Frustrating spins 1 on a centred wheel with 8 spokes

All 9 sites have spin s = 1. H = Σ J Sᵢ·Sⱼ over 16 bonds:
J = 1 on 1–9, 2–9, 3–9, 4–9, 5–9, 6–9, 7–9, 8–9
J = −1 on 7–8
J = x on 1–2, 1–8, 2–3, 3–4, 4–5, 5–6, 6–7
As x rises from 0, bound the first point x* at which the ground state's total spin changes.

Bounds are rounded outwards (lower ones down, upper ones up), and the intercepts and slopes of the states' lines are rounded up. Percentages come from the printed bounds.

Write H = A + xB. For x ≤ 0, Lieb–Mattis applies to the sublattices {1…8} and {9}, of spins 8×1 = 8 and 1, so S = 7. Let E be the lowest energy with S = 7, and F that of the other 9 sectors. Certified diagonalization (0.5 s) gives, at x = 0:
S | multiplets | energy ≥ | slope ⟨B⟩ ≤
3 | 672 | −6.001 | −5.051
4 | 468 | −7.001 | −2.832
5 | 258 | −8.001 | −0.109
6 | 111 | −9.001 | 3.199
7 | 36 | −10.001 | 7.001
8 | 8 | −2.001 | 7.001
9 | 1 | 6.999 | 7.001
The 3 sectors left out have energy ≥ −5.001.

Split B into solvable pieces, with S(…) summing spins:
  S₁·S(2,8) ≥ −1×(2 + 1) = −3; likewise S₆·S(5,7)
  0.5 S₃·S(2,4) ≥ −0.5×1×(2 + 1) = −1.5; likewise S₄·S(3,5)
  0.5 S₂·S₃ ≥ −0.5×1×(1 + 1) = −1; likewise S₄·S₅
Pairs in several pieces get their full J: 2×0.5 = 1 on 2–3, 3–4 (and pairs equivalent by symmetry). So B ≥ −2×3 − 2×1.5 − 2×1 = −11. By Weyl, F ≥ −9.001 − 11x while E's state at x = 0 gives E ≤ −9.999 + 7.001x, so x* ≥ 0.998/18.001 ≥ 0.0554.

E and F are concave, so they lie above their chords and below their states' lines ⟨A⟩ + x⟨B⟩. The spin holds while one of E's lines is under F's chords, and has changed once one of F's lines is under E's chords. A coarse scan first finds the spin changed at x = 0.5, so start there.
x = 0.5: E ≥ −6.501 with line −9.999 + 7.001x, and F ≥ −8.612 (S = 3) with line −5.939 − 5.343x.
  −9.999 + 7.001x minus F's chord is −0.998 at 0 and 2.1135 at 0.5, so x* ≥ 0.5×0.998/3.1115 ≥ 0.16.
  S = 6's line from x = 0, −8.999 + 3.199x, minus E's chord is 1.002 at 0 and −0.8985 at 0.5, so x* ≤ 0.5×1.002/1.9005 ≤ 0.27.
x = 0.2: E ≥ −8.601 with line −9.999 + 7.001x, and F ≥ −8.363 (S = 6) with line −8.998 + 3.183x.
  [0, 0.2] is safe: at worst, at 0.2, −8.598 < −8.363.
  −9.999 + 7.001x minus F's chord is −0.2358 at 0.2 and 2.1135 at 0.5, so x* ≥ 0.2 + 0.3×0.2358/2.3493 ≥ 0.230.
  −8.998 + 3.183x minus E's chord is 0.2396 at 0.2 and −0.9055 at 0.5, so x* ≤ 0.2 + 0.3×0.2396/1.1451 ≤ 0.263.
x = 0.28: E ≥ −8.041 with line −9.999 + 7.001x, and F ≥ −8.108 (S = 6) with line −8.997 + 3.179x.
  −9.999 + 7.001x minus F's chord is −0.2358 at 0.2 and 0.06928 at 0.28, so x* ≥ 0.2 + 0.08×0.2358/0.30508 ≥ 0.2618.
  −8.997 + 3.179x minus E's chord is 0.2398 at 0.2 and −0.06588 at 0.28, so x* ≤ 0.2 + 0.08×0.2398/0.30568 ≤ 0.2628.
x = 0.2623: E ≥ −8.164 with line −9.9999 + 7.0001x, and F ≥ −8.164 (S = 6) with line −8.9978 + 3.179x.
  −9.9999 + 7.0001x minus F's chord is −0.23688 at 0.2 and 0.00022623 at 0.2623, so x* ≥ 0.2 + 0.0623×0.23688/0.23710623 ≥ 0.2622.
  −8.9978 + 3.179x minus E's chord is 0.0000517 at 0.2623 and −0.06668 at 0.28, so x* ≤ 0.2623 + 0.0177×0.0000517/0.0667317 ≤ 0.2624.

So 0.2622 ≤ x* ≤ 0.2624. The width is 0.076% of the lower end, and Weyl's bound reached 21% of that end. To first order in x, S = 6 would cross at (−9.001 + 10.001)/(7.001 − 3.199) ≈ 0.263. Classical spins start to cant near 0.262. Further diagonalization finds a ground state with S = 6 at x = 0.263; S = 3 at x = 0.5; S = 1 at x = 1; S = 0 at x = 1.5, 2, 3, 5 and 10.